Cutting a 10-site piece of the square lattice into fragments: lower bounds in the Hubbard model

The sites, with one orbital each, lie on a square grid:

 1   2
 3   4   5
     6   7   8   9
        10

The 11 nearest-neighbour bonds are 1–2, 3–4–5, 6–7–8–9, 1–3, 2–4, 4–6, 5–7 and 7–10. The Hamiltonian is H = −t Σ hᵢⱼ + U Σ nᵢ↑nᵢ↓, where hᵢⱼ = Σσ (c†ᵢσ cⱼσ + h.c.) hops along a bond. Here t = 1 and U = 6, so energies are in units of t.

We bound E₀, the lowest energy of this finite lattice model with 10 electrons, using interacting pieces of at most six sites.

Bounds are rounded outwards (lower ones down, upper ones up), unless marked “about”. Gaps and percentages come from the printed numbers.

From above, the best determinant found, with Sᶻ = 1, gives −3.439 and a Lanczos vector of spin 1 over 63,504 determinants gives E₀ ≤ −4.180, with a hopping energy of −7.40. For a lower bound, put xᵢ = nᵢ − 1 and qᵢ = xᵢ²/2. Since Σxᵢ = 0, the on-site terms equal 6Σqᵢ. If H is cut into pieces, E₀ is at least the sum of their lowest eigenvalues, each taken over all electron numbers N and spins S (Anderson's bound).

Start with the stars (a site and its neighbours). A piece that lies inside a larger one is dropped. Each term is shared equally among those of the eight pieces that contain it. Like pieces share a row.

piece | how many | N, S | energy ≥
−(1/2)(h₁₂ + h₁₃) + 2(q₁ + q₂ + q₃) | 1 | 3, 1/2 | −0.6181
−0.5(h₁₂ + h₂₄) + 2(q₁ + q₂) + 1.2q₄ | 2 | 3, 1/2 | −0.6728
−0.5(h₂₄ + h₃₄ + h₄₅ + h₄₆) + 2(q₂ + q₃ + q₅ + q₆) + 1.2q₄ | 1 | 5, 3/2 | −1.1178
−0.5(h₄₅ + h₅₇) + 1.2q₄ + 2q₅ + 1.5q₇ | 2 | 3, 1/2 | −0.7037
−(1/2)(h₅₇ + h₆₇ + h₇₈) − h₇,₁₀ + 2(q₅ + q₆) + (3/2)q₇ + 3q₈ + 6q₁₀ | 1 | 5, 3/2 | −1.3028
−(1/2)h₇₈ − h₈₉ + (3/2)q₇ + 3q₈ + 6q₉ | 1 | 3, 1/2 | −0.8901

So E₀ ≥ −0.6181 − 2×0.6728 − 1.1178 − 2×0.7037 − 1.3028 − 0.8901 = −6.6818. The pieces' ground states disagree: ⟨h₂₄⟩ is 0.86 in {2, 3, 4, 5, 6} but 1.25 in {1, 2, 4} (the symmetry-averaged trial state has 0.56), and ⟨q₇⟩ is 0.030 in {7, 8, 9} but 0.134 in {5, 6, 7, 8, 10} (the trial state has 0.084). Moving a little of a term to the piece where it contributes the higher energy raises the sum.

The next table tunes the shares, then adds a free-electron piece that spans the whole graph (its minimum is −Σ|one-electron levels|), and then lets overlapping pieces trade terms Sᵢ·Sⱼ, xᵢxⱼ and longer hops that cancel in the sum. A linking piece is a bond that those rings miss, with its neighbours if that makes at most six.

pieces | how many | sites in each | equal | tuned | free piece | trades | gap/hopping energy | seconds
bonds | 11 | 2 | −11.815 | −11.628 | −8.673 | −8.673 | 61% | 0.8
stars | 8 | 3–5 | −6.682 | −5.300 | −5.300 | −5.124 | 13% | 2.9
connected triples | 18 | 3 | −7.748 | −6.633 | −6.474 | −6.445 | 31% | 2.3
squares with linking pieces | 3 | 4–6 | −5.378 | −4.933 | −4.933 | −4.855 | 9.1% | 4.8
connected sets of four | 25 | 4 | −7.191 | −5.117 | −5.117 | −4.913 | 9.9% | 6.6
bonds with all their neighbours | 4 | 6 | −5.118 | −4.407 | −4.407 | −4.338 | 2.1% | 25

For the bonds with all their neighbours, the three steps remove 76%, 0% and 7% of the equal shares' gap. Without the free piece, the tuned bonds do worse than simply dropping U, which gives about −11.58.

Here is a whole certificate on the bonds with all their neighbours, with the shares from the column “tuned” rounded. One piece is left with no terms. A piece's slack is its mean in the trial state less its bound.

piece | copies | N, S | energy ≥ | slack
−(h₁₂ + h₁₃ + h₂₄ + h₃₄) − 0.5(h₄₅ + h₄₆) + 6(q₁ + q₂ + q₃) + 5.8q₄ + 0.3(q₅ + q₆) | 1 | 6, 1 | −1.944 | 0.088
−0.5(h₄₅ + h₄₆) − 0.9(h₅₇ + h₆₇) − 0.4h₇₈ − 0.8h₇,₁₀ + 0.2q₄ + 5.7(q₅ + q₆) + 4.9(q₇ + q₁₀) − 0.1q₈ | 1 | 6, 1 | −1.551 | 0.126
−0.1(h₅₇ + h₆₇) − 0.6h₇₈ − 0.2h₇,₁₀ − h₈₉ + 1.1(q₇ + q₁₀) + 6.1q₈ + 6q₉ | 1 | tie, 5 to 7 electrons | −0.922 | 0.022

So E₀ ≥ −1.944 − 1.551 − 0.922 = −4.417. The slacks add up to 0.236, which is this certificate's gap up to rounding, and 53% of that lies in the piece on {4, 5, 6, 7, 8, 10}. The best entry in the table of all the cuts gives −4.338 ≤ E₀ ≤ −4.180.